Boundary terms in a cluster bound for the t–J model on the square lattice with flux π at n = 1/2

Spin-½ electrons move on an infinite two-dimensional lattice with sites A and B in each cell, and the operators c are projected so that no site is doubly occupied. Each cell's bonds, with the far end's cell offset in brackets, are of two types:
  α: A–B, B–A(1,0), with t = 1
  β: A–A(0,1), with t = 1; B–B(0,1), with t = −1
Each site has four bonds.

  H = Σ_bonds [−t T_ij + J(S_i·S_j − (1/4) n_i n_j)],

with T_ij = Σ_σ (c†_iσ c_jσ + h.c.), n_i = n_i↑ + n_i↓ and S_i the spin at i. Here J = 0.5. There are n = 1/2 electrons per site, or 1 per cell, and e is the ground-state energy per site.

Take the cluster A00 B00 A01 B01 A02, with sites numbered 1 to 5 in that order. Sites are named by position, so B10 is site B of cell (1,0). Which equalities between the means of equivalent operators raise its lower bound on e most, once the weights of H's own terms are optimized?

Bounds are rounded outwards (lower ones down, upper ones up). Gaps and percentages come from the printed numbers.

Averaging a ground state over the lattice's symmetries keeps its energy and gives equivalent terms equal means. All sites are equivalent. Symmetries may change signs of c, so within a type a hopping on a bond of opposite t counts with a minus sign. So if a cluster operator h has the same total coefficient, for each type of term, as one cell of H − μ Σ n_i, then 2e − μ = ⟨h⟩, which is at least the lowest level λ of h over all sectors of particle number and Sᶻ. Each bound has its own best μ, and a cluster's means refer to a mixture of the lowest states of h with the right density. The cluster has the bonds α 12 34, β 13 24 35. Equal weights give
  h = −(T_12 + T_34) − (2/3)(T_13 + T_35) + (2/3) T_24 + 0.5(S_1·S_2 + S_3·S_4) − 0.125(n_1 n_2 + n_3 n_4) + (1/3)(S_1·S_3 + S_2·S_4 + S_3·S_5) − (1/12)(n_1 n_3 + n_2 n_4 + n_3 n_5) − μ[0.4(n_1 + n_2 + n_3 + n_4 + n_5)],
and e ≥ −1.3453 at μ ≈ −0.57. The largest sector has 30 states. Some of the means that should agree are (uncertified)
  T_12 0.821, T_34 0.702;
  S_1·S_2 0.021, S_3·S_4 −0.051;
  n_1 n_2 0.092, n_3 n_4 0.161;
  T_13 0.479, −T_24 0.539, T_35 0.551;
  S_1·S_3 0.002, S_2·S_4 0.033, S_3·S_5 −0.113;
  n_1 n_3 0.222, n_2 n_4 0.192, n_3 n_5 0.170;
  n_1 0.507, n_2 0.513, n_3 0.539, n_4 0.512, n_5 0.429.
The optimized weights, at μ = −0.93, round to
  h = −0.53 T_12 − 1.47 T_34 − 0.83 T_13 + 0.54 T_24 − 0.63 T_35 + 0.5 S_1·S_2 + 0.5 S_3·S_4 + 0.47 S_1·S_3 + 0.77 S_2·S_4 − 0.24 S_3·S_5 − 0.39 n_1 n_2 + 0.14 n_3 n_4 + 0.35 n_1 n_3 − 0.73 n_2 n_4 + 0.13 n_3 n_5 + 0.33 n_1 + 0.9 n_2 + 0.01 n_3 + 0.73 n_4 − 0.11 n_5.
With 0, 1, 2, … electrons the lowest levels are about 0.00, −1.570, −1.609, −1.610, −1.41, 0.22. The proved minimum gives e ≥ [−1.6096 − 0.93]/2 = −1.2698. A separate certificate, not shown, has less rounded coefficients, and its own minimum over all particle numbers gives −1.2696.

Upper bounds come from trial states. Uncorrelated sites, filled at random, have energy −0.0625. A Fermi sea with one fixed spin direction on each site (a net spin of 0.25 per site) gives e ≤ −0.9580. Separate strips holding 7/8 of the bonds, in matrix-product states of bond dimension 50, give e ≤ −0.9038. A gap is the distance from a lower bound to −0.9580, relative to the energy −0.0625 + 0.9580 = 0.8955 gained over the uncorrelated sites.

If operators F and G are equivalent in the lattice, a multiple of F − G may be added to h, and the best one forces ⟨F⟩ = ⟨G⟩. The sign changes can also make a mean vanish. Such operators are left out here, although forcing them to zero may gain more than any of these relations. We write S_ij = ½ c†_i σ c_j + h.c. (σ being the Pauli matrices). For the five types of operator whose means disagree most, among simple ones on up to three orbitals, imposing just the most violated relation gives
  n_3 T_45 + n_4 T_23, with mean 0.110: e ≥ −1.2568;
  n_1 T_45 − n_5 T_14, with mean 0.064: e ≥ −1.2667;
  −S_4·S_35 − S_3·S_24, with mean 0.062: e ≥ −1.2543;
  n_2 T_45 + n_5 T_23, with mean 0.049: e ≥ −1.2681;
  −S_4·S_23 − S_3·S_45, with mean 0.042: e ≥ −1.2633.
Each step below makes such trials and keeps the best, reoptimizing all coefficients. An arrow is a translation, and ~ another symmetry.
step | F | G | their sites | ⟨F⟩, ⟨G⟩ before | both after | lower bound | its rise as a share of the starting gap
1 | −S_4·S_35 | S_3·S_24 | B01 A01 A02 ~ A01 B00 B01 | 0.008, −0.054 | −0.026 | −1.2543 | 4.9%
2 | n_3 T_45 | −n_2 T_14 | A01 B01 A02 ~ B00 A00 B01 | −0.123, −0.187 | −0.153 | −1.2515 | 0.9%
3 | S_1·S_35 | S_5·S_13 | A00 A01 A02 ~ A02 A00 A01 | −0.099, −0.127 | −0.116 | −1.2499 | 0.5%
4 | n_3 T_24 | −n_2 T_13 | A01 B00 B01 ~ B00 A00 A01 | −0.201, −0.235 | −0.216 | −1.2485 | 0.4%
5 | n_2 T_35 | −n_5 T_24 | B00 A01 A02 ~ A02 B00 B01 | 0.215, 0.180 | 0.203 | −1.2476 | 0.3%
6 | S_3·S_45 | S_1·S_23 | A01 B01 A02 → A00 B00 A01 | −0.045, −0.056 | −0.050 | −1.2471 | 0.2%
7 | −S_5·S_24 | S_2·S_35 | A02 B00 B01 ~ B00 A01 A02 | −0.006, −0.031 | −0.037 | −1.2463 | 0.3%
8 | n_2 n_3 | n_4 n_5 | B00 A01 → B01 A02 | 0.249, 0.239 | 0.246 | −1.2457 | 0.2%
9 | −n_2 T_14 | n_1 T_23 | B00 A00 B01 ~ A00 B00 A01 | −0.143, −0.157 | −0.146 | −1.2451 | 0.2%

Optimizing the weights of H's terms imposes 13 relations and gives −1.2696. Whole families add to that:
family | more relations | lower bound | share of that gap closed
+ n_k T_ij | 17 | −1.2470 | 7.3%
+ S_k·S_ij | 17 | −1.2471 | 7.2%
+ n_k S_i·S_j | 17 | −1.2575 | 3.9%
+ S_i·S_j | 2 | −1.2681 | 0.5%
+ n_k n_i n_j | 5 | −1.2683 | 0.4%
+ n_i n_j | 2 | −1.2685 | 0.4%
+ the families on up to two orbitals together | 4 | −1.2669 | 0.9%
+ the families on up to three orbitals together | 60 | −1.2391 | 10%
The single families' largest mismatches at the optimized weights are n_3 T_45 −0.068 against −n_4 T_23 −0.178; −S_4·S_35 0.008 against S_3·S_24 −0.054; n_2 S_3·S_5 −0.008 against n_5 S_2·S_4 −0.023; S_2·S_3 0.009 against S_4·S_5 −0.017; n_2 n_4 n_5 0.099 against n_2 n_3 n_5 0.091; n_4 n_5 0.247 against n_1 n_4 0.236.
The last row took 0.8 s from a warm start, and the nine chosen relations reach 80% of its gain over their starting point.

The gap 0.2811 of the best bound splits among the terms of H by the difference of their uncertified means (each T as on the first bond of its type):
term | coefficient per site | mean in the bound | in the best trial state | part of the gap
T_ij on α bonds | −1 | 0.789 | 0.479 | 0.310
S_i·S_j on α bonds | 0.5 | 0.013 | 0.048 | 0.018
n_i n_j on α bonds | −0.125 | 0.093 | 0.193 | −0.013
T_ij on β bonds | −1 | 0.404 | 0.479 | −0.075
S_i·S_j on β bonds | 0.5 | −0.029 | 0.048 | 0.039
n_i n_j on β bonds | −0.125 | 0.208 | 0.193 | 0.002

Result: −1.2391 ≤ e ≤ −0.9580, a gap of 31%. The lower bound comes from adding the families on up to three orbitals together, by a separate certificate that is not shown.